A particle in a polyiamond of 46 triangles

·· ·· ·· ▲A ·· ▲B ·· ·· ·· ·· ··
·· ▼C ▲D ▼E ▲F ▼G ▲H ▼I ▲J ·· ··
·· ▲K ▼L ▲M ▼N ▲O ▼P ▲Q ▼R ▲S ▼T
▲U ▼V ▲W ▼X ▲Y ▼Z ▲a ▼b ▲c ▼d ▲e
▼f ▲g ▼h ▲i ▼j ▲k ▼l ▲m ▼n ·· ··
·· ·· ▲o ▼p ▲q ▼r ▲s ▼t ·· ·· ··

These equilateral triangles of side 1 are joined along their common edges. Bound the lowest eigenvalue λ₁ of the continuum −∇² with hard walls. Which corners limit the accuracy?

Bounds are rounded outwards (lower ones down, upper ones up), and the tabulated levels μ are rounded down. Gaps come from the printed bounds.

The area is 23√3/2, so Faber–Krahn gives λ₁ ≥ 0.9121. Along the three lattice directions, chord lengths ℓ are at most (6, 5, 5) in X, Y, Z and a; (5, 5, 5) in M, N, O, j, k and l; (6, 5, 4) in W and b. Each chord costs at least π²/ℓ², |∇ψ|² is 2/3 of the three squared derivatives' sum, and no triangle, listed or not, has a smaller Σ1/ℓ² than the first, so λ₁ ≥ (2π²/3)(1/36 + 1/25 + 1/25) ≥ 0.7091.

Crouzeix–Raviart functions are linear on each triangle and match only at edge midpoints. Their lowest level μ obeys μu = 16u − 4s, where s sums u over the other edges of an edge's two triangles. By Collatz–Wielandt, the largest s/u for any positive u on the 58 inner edges bounds μ from below:

edge | u | s | s/u ≤
AE | 22 | 35 + 48 = 83 | 3.773
BG | 26 | 51 + 47 = 98 | 3.770
CD | 21 | 35 + 41 = 76 | 3.620
DE | 35 | 22 + 21 + 41 + 48 = 132 | 3.772
DL | 41 | 21 + 35 + 35 + 63 = 154 | 3.757
EF | 48 | 22 + 35 + 51 + 71 = 179 | 3.730
FG | 51 | 26 + 48 + 71 + 47 = 192 | 3.765
FN | 71 | 48 + 51 + 80 + 88 = 267 | 3.761
GH | 47 | 26 + 51 + 34 + 63 = 174 | 3.703
HI | 34 | 47 + 63 + 17 = 127 | 3.736
HP | 63 | 47 + 34 + 85 + 72 = 238 | 3.778
IJ | 17 | 34 + 28 = 62 | 3.648
JR | 28 | 17 + 54 + 34 = 105 | 3.750
KL | 35 | 41 + 28 + 63 = 132 | 3.772
KV | 28 | 35 + 23 + 47 = 105 | 3.750
LM | 63 | 41 + 35 + 80 + 80 = 236 | 3.747
MN | 80 | 71 + 63 + 80 + 88 = 302 | 3.775
MX | 80 | 63 + 80 + 71 + 88 = 302 | 3.775
NO | 88 | 71 + 80 + 85 + 96 = 332 | 3.773
OP | 85 | 63 + 88 + 96 + 72 = 319 | 3.753
OZ | 96 | 88 + 85 + 96 + 93 = 362 | 3.771
PQ | 72 | 63 + 85 + 54 + 70 = 272 | 3.778
QR | 54 | 28 + 72 + 70 + 34 = 204 | 3.778
Qb | 70 | 72 + 54 + 80 + 58 = 264 | 3.772
RS | 34 | 28 + 54 + 17 + 28 = 127 | 3.736
ST | 17 | 34 + 28 = 62 | 3.648
Sd | 28 | 34 + 17 + 36 + 17 = 104 | 3.715
UV | 23 | 28 + 9 + 47 = 84 | 3.653
Uf | 9 | 23 + 11 = 34 | 3.778
VW | 47 | 28 + 23 + 71 + 53 = 175 | 3.724
WX | 71 | 80 + 47 + 53 + 88 = 268 | 3.775
Wh | 53 | 47 + 71 + 31 + 51 = 200 | 3.774
XY | 88 | 80 + 71 + 96 + 85 = 332 | 3.773
YZ | 96 | 96 + 88 + 85 + 93 = 362 | 3.771
Yj | 85 | 88 + 96 + 66 + 71 = 321 | 3.777
Za | 93 | 96 + 96 + 80 + 78 = 350 | 3.764
ab | 80 | 70 + 93 + 78 + 58 = 299 | 3.738
al | 78 | 93 + 80 + 67 + 54 = 294 | 3.770
bc | 58 | 70 + 80 + 36 + 33 = 219 | 3.776
cd | 36 | 28 + 58 + 33 + 17 = 136 | 3.778
cn | 33 | 58 + 36 + 30 = 124 | 3.758
de | 17 | 28 + 36 = 64 | 3.765
fg | 11 | 9 + 31 = 40 | 3.637
gh | 31 | 53 + 11 + 51 = 115 | 3.710
hi | 51 | 53 + 31 + 66 + 42 = 192 | 3.765
ij | 66 | 85 + 51 + 42 + 71 = 249 | 3.773
ip | 42 | 51 + 66 + 18 + 23 = 158 | 3.762
jk | 71 | 85 + 66 + 67 + 50 = 268 | 3.775
kl | 67 | 78 + 71 + 50 + 54 = 253 | 3.777
kr | 50 | 71 + 67 + 26 + 24 = 188 | 3.760
lm | 54 | 78 + 67 + 30 + 26 = 201 | 3.723
mn | 30 | 33 + 54 + 26 = 113 | 3.767
mt | 26 | 54 + 30 + 14 = 98 | 3.770
op | 18 | 42 + 23 = 65 | 3.612
pq | 23 | 42 + 18 + 26 = 86 | 3.740
qr | 26 | 50 + 23 + 24 = 97 | 3.731
rs | 24 | 50 + 26 + 14 = 90 | 3.750
st | 14 | 26 + 24 = 50 | 3.572

So μ ≥ 16 − 4×34/9 = 8/9, from HP, PQ, QR, Uf and cd. Liu's bound 1/λ₁ ≤ 1/μ + (0.1893h)² allows for what such functions miss on triangles of side h. With h = 1 it gives λ₁ ≥ 0.8614. From above, take a continuous piecewise linear ψ with these values on the lattice with h = 1/2, where dots lie on the wall:

                 ·       ·
               ·   ·   ·   ·
     ·   ·   ·   2   ·   3   ·   ·   ·
       ·   2   5   7   7   7   6   4   ·
         ·   6  10  12  13  12   9   5   ·   ·   ·
       ·   6  12  15  17  17  14  10   5   2   ·
     ·   5  11  16  19  20  18  14   9   4   ·
   ·   4   9  14  18  20  19  16  11   6   2   ·
 ·   2   6  10  15  18  18  16  12   6   ·   ·   ·
   ·   2   5   9  13  15  14  11   6   ·
     ·   ·   ·   7  10  10   9   5   ·
           ·   2   4   5   5   3   ·
         ·   ·   ·   ·   ·   ·   ·

With Σψ² = 8563 and Σψψ′ = 23971 over neighbouring pairs, λ₁ ≤ 32(25689 − 23971)/(25689 + 23971) ≤ 1.108. On finer meshes, the same two methods give:

h | edges | μ | lower | upper | gap/upper | time
1/2 | 254 | 1.0121 | 1.003 | 1.099 | 8.7% | 20 ms
1/4 | 1060 | 1.035 | 1.032 | 1.067 | 3.3% | 40 ms
1/8 | 4328 | 1.0438 | 1.043 | 1.056 | 1.2% | 0.1 s
1/16 | 17488 | 1.04726 | 1.0471 | 1.0520 | 0.47% | 2.0 s (also bounding λ₂ to λ₅)

The finest mesh also proves λ₂ ≥ ρ = 2.52. For a normalized trial state u of energy Λ < ρ and a field σ with div σ = −Λu, let η² = ∫|σ − ∇u|². Lehmann–Goerisch gives 1/λ₁ ≤ 1/Λ + ρη²/(Λ²(ρ − Λ)).

degree | triangles | η² | lower | upper Λ | gap/upper | time
2 | 184 | 0.00884 | 1.040 | 1.056 | 1.5% | 20 ms
4 | 184 | 0.00214 | 1.0471 | 1.050856 | 0.36% | 50 ms
2 | 336, graded | 0.0012 | 1.0485 | 1.0506 | 0.20% | 40 ms
4 | 488, graded | 1.0×10⁻⁵ | 1.049509 | 1.049527 | 0.0017% | 0.1 s

At a corner of angle θ, ψ grows as r to the power 180°/θ. With degree 4 and no grading, the small triangles that touch singular corners hold these shares of η²:

corner shared by | angle | exponent | share
ghiop | 300° | 3/5 | 43.8%
ABEFG | 300° | 3/5 | 35.3%
BGHI | 240° | 3/4 | 5.4%
CDKL | 240° | 3/4 | 4.4%
cden | 240° | 3/4 | 4.0%
JRST | 240° | 3/4 | 3.1%
ACDE | 240° | 3/4 | 2.1%
STde | 240° | 3/4 | 1.5%
the other four together | – | – | 0.1%

The rest of the mesh holds 0.3%.